Weighted clusters for the spin-1/2 XY model on the bond-decorated PtS net, J = (1, 1), Δ = 0

Spins 1/2 sit on the infinite PtS net with an extra site on every bond. Its 3D cell has twelve sites (A1, A2, B1, B2, C1 to C8), and C3(0,1,0) is C3 shifted by (0,1,0) cells. Each cell's 16 bonds form two symmetry classes:
class 1, J₁ = 1: A1–C1, A1–C2, A1–C3(0,1,0), A1–C7, A2–C4, A2–C5, A2–C6, A2–C8 (making four-arm stars)
class 2, J₂ = 1: B1–C1, B1–C3, B1–C4, B1–C5(−1,0,0), B2–C2(0,0,−1), B2–C6(−1,0,0), B2–C7(0,−1,−1), B2–C8 (making four-arm stars)
H = Σ J (SˣᵢSˣⱼ + SʸᵢSʸⱼ + Δ SᶻᵢSᶻⱼ) counts each bond once, with Δ = 0 and ħ = 1. Bound the ground-state energy per site, e.

Bounds are rounded outwards (lower ones down, upper ones up). Unless stated otherwise, gaps and percentages come from the printed numbers.

Let t₁, t₂ be the means of ⟨SˣSˣ + SʸSʸ⟩ over each class and z₁, z₂ those of ⟨SᶻSᶻ⟩ over each class. Then e = (2/3)t₁ + (2/3)t₂. One bond splits by its total Sᶻ, with levels −0.5, 0.5, 0. Term by term, e ≥ −(4/3) × 0.5 > −0.6667.

Any state bounds e from above. These repeat a unit along the given cell vectors, perhaps with commuting or disjoint gates on top, so that interval arithmetic can evaluate them on the infinite lattice.
optimized unit | repeated by | e ≤
twelve unentangled spins | (1,0,0) (0,1,0) (0,0,1) | −0.3333
twelve spins with 16 commuting gates exp(−iθSᶻSᶻ), one a bond, in local axes | (1,0,0) (0,1,0) (0,0,1) | −0.3737
one 13-site and one 11-site cluster | (1,1,0) (1,−1,0) (0,0,1) | −0.3660
one 12-site cluster joined by three 4-site gates | (1,0,0) (0,1,0) (0,0,1) | −0.3765

For Anderson's cluster bound, spread one cell's total couplings, 8 for t₁, 8 for t₂, 0 for z₁ and 0 for z₂, over the matching terms in a cluster, to make an operator W. Averaged over its symmetry copies, ⟨W⟩ = 12e in the ground state, so e ≥ λ/12 for its lowest eigenvalue λ. The weights can be tuned, and other terms added with weights that cancel over equivalent places, since neither changes that average. These are six of 50 clusters tried with tuned weights, each the best trade-off of bound and simplicity in its size range, except V, picked as a weaker contrast:
I, C1 with its two neighbours and two further sites: C1, A1, B1, C2, C3
II, C1 with its two neighbours and four further sites: C1, A1, B1, C2, C3, C4, C5(−1,0,0)
III, C1 with its two neighbours and six further sites: C1, A1, B1, C2, C3, C3(0,1,0), C7, C4, C5(−1,0,0)
IV, C1 with its two neighbours and nine further sites: C1, A1, B1, C2, C3, C3(0,1,0), C7, B2(0,0,1), C4, C5(−1,0,0), A2, A2(−1,0,0)
V, an octagon with four of its eight neighbours: A1, C1, B1, C3, A1(0,−1,0), C7(0,−1,0), B2(0,0,1), C2, C4, C5(−1,0,0), C8(0,0,1), C6(−1,0,1)
VI, an octagon with six of its eight neighbours: A1, C1, B1, C3, A1(0,−1,0), C7(0,−1,0), B2(0,0,1), C2, C4, C5(−1,0,0), C8(0,0,1), C6(−1,0,1), C1(0,−1,0), C2(0,−1,0)

The table has certified lower bounds on e, with the number of free weights in brackets. The gap is from a row's best bound to the best trial state's energy, relative to that energy's magnitude, 0.3765.
cluster | sites | bonds by class | equal weights | tuned weights | added pair terms | added four-site terms | gap | seconds
I | 5 | 2+2 | −0.4554 | −0.4445 (4) | none free | none free | 18% | <0.1
II | 7 | 2+4 | −0.4299 | −0.4207 (6) | −0.4160 (10) | −0.4153 (29) | 10% | 0.4
III | 9 | 4+4 | −0.4002 | −0.3944 (10) | −0.3915 (20) | not run | 4.0% | 0.5
IV | 12 | 6+5 | −0.4223 | −0.3921 (14) | −0.3891 (42) | not run | 3.3% | 5
V | 12 | 4+8 | −0.4181 | −0.4105 (2) | −0.4089 (4) | not run | 8.6% | 1
VI | 14 | 6+8 | −0.4004 | −0.3900 (8) | −0.3871 (26) | not run | 2.8% | 8
On VI, tuned weights close 44% of the gap from −0.4004 and added pair terms 12%. The 9 sites of III beat the 12 of V by 0.0174.

Number the sites of IV from 1 to 12. Each row's terms share its weight evenly.
for | terms | equal weight | mean in a ground state of that W | tuned weight
t₁ | 1–2 | 4/3 | −0.278 | 4.1
t₁ | 2–4 | 4/3 | −0.193 | 1.6
t₁ | 2–6 | 4/3 | −0.325 | 0.9
t₁ | 2–7 | 4/3 | −0.325 | 0.9
t₁ | 9–11, 10–12 | 8/3 | −0.428 | 0.5
t₂ | 1–3 | 1.6 | −0.271 | 3.9
t₂ | 3–5 | 1.6 | −0.344 | 0.8
t₂ | 3–9, 3–10 | 3.2 | −0.227 | 3.1
t₂ | 4–8 | 1.6 | −0.450 | 0.2
z₁ | 1–2 | 0 | −0.054 | −1.8
z₁ | 2–4 | 0 | −0.029 | 0.1
z₁ | 2–6 | 0 | −0.080 | 0.8
z₁ | 2–7 | 0 | −0.080 | 0.8
z₁ | 9–11, 10–12 | 0 | −0.180 | 0.1
z₂ | 1–3 | 0 | −0.058 | −1.6
z₂ | 3–5 | 0 | −0.102 | 1
z₂ | 3–9, 3–10 | 0 | −0.042 | 0.5
z₂ | 4–8 | 0 | −0.201 | 0.1
Equal weights let t₁ be −0.428 on 9–11 but −0.193 on the equivalent 2–4. Tuning gives these two terms the weights 0.25 and 1.6, and both means become −0.295 in a mixture of the tuned W's lowest states. For total Sᶻ = 0, 1, 2, 3, 4, W's lowest levels are −4.7054, −4.6779, −4.5814, −4.3651, −3.9107, and no other sector goes below the least of them. With these rounded weights, interval Cholesky factorization proves W ≥ −4.7055, so e ≥ −0.3922. The table's −0.3921 comes from a separate certificate, with the weights tuned to seven decimals.

That optimum still tells apart operators that the lattice makes equivalent. Added terms equalize the sets (a), (b) and (c) in turn, each the best of up to four tried, using five of the 28 further free weights.
set | added terms | mean just before its turn | weight
(a) | SˣSˣ + SʸSʸ on 1–11, 1–12 | −0.223 | −0.1
(a) | SˣSˣ + SʸSʸ on 2–9, 2–10 | −0.220 | 0.5
(a) | SˣSˣ + SʸSʸ on 5–11, 5–12 | −0.266 | −0.4
(b) | SˣSˣ + SʸSʸ on 1–8 | −0.225 | −0.1
(b) | SˣSˣ + SʸSʸ on 3–4 | −0.222 | 0.2
(b) | SˣSˣ + SʸSʸ on 5–8 | −0.265 | −0.1
(c) | SˣSˣ + SʸSʸ on 3–6 | −0.225 | 0.2
(c) | SˣSˣ + SʸSʸ on 7–8 | −0.262 | −0.2
The 18 earlier weights are now 3, 1.9, 0.8, 1.1, 1.2, 2.9, 0.7, 3.5, 0.9, −0.9, 0, 1, 0.5, −0.6, −0.7, 0.9, 0.4, −0.6. With this rounding, W ≥ −4.6893, so e ≥ −0.3908, a gain of 0.0014. With unrounded weights, the three steps bring 60%, 18% and 22% of the gain. The table's −0.3891 comes from a separate certificate, with all 42 free weights tuned to seven decimals.

The best lower bound is the table's entry for VI with added pair terms, whose certificate isn't printed. So −0.3871 ≤ e ≤ −0.3765, which is 0.0432 to 0.0538 below the unentangled state's −0.3333. Quantum Monte Carlo on 1728 sites at temperature 1/40 gives an uncertified −0.3787 ± 0.0001, 79% of the way from the lower bound to the upper.
uncertified mean | optimum of cluster VI | best trial state | difference × coefficient in e
t₁ | −0.2894 | −0.2822 | 0.0048
t₂ | −0.2912 | −0.2826 | 0.0057
z₁ | −0.0570 | −0.0554 | 0.0000
z₂ | −0.0577 | −0.0553 | 0.0000
The last column adds up to 0.0105, which differs from cluster VI's gap of 0.0106 owing to rounding.

Retuning cluster IV, without added terms, at other values of Δ gives these bounds, beside its uncertified means:
Δ | e ≥ | t₁ | t₂ | z₁ | z₂
−0.6 | −0.3509 | −0.29 | −0.29 | −0.04 | −0.04
−0.4 | −0.3629 | −0.29 | −0.29 | −0.05 | −0.05
−0.2 | −0.3767 | −0.29 | −0.29 | −0.06 | −0.05
0.2 | −0.4089 | −0.29 | −0.29 | −0.07 | −0.07
0.4 | −0.4270 | −0.29 | −0.29 | −0.07 | −0.07
0.8 | −0.4674 | −0.29 | −0.28 | −0.08 | −0.08
Used as a trial state at another Δ, the original ground state has energy e + ((2/3)z₁ + (2/3)z₂)(Δ), which can't be below that row's bound. Since e ≤ −0.3765, Δ = 0.8 gives (2/3)z₁ + (2/3)z₂ ≥ (−0.4674 + 0.3765)/0.8 ≥ −0.114 and Δ = −0.6 gives (2/3)z₁ + (2/3)z₂ ≤ (−0.3509 + 0.3765)/(−0.6) ≤ −0.042.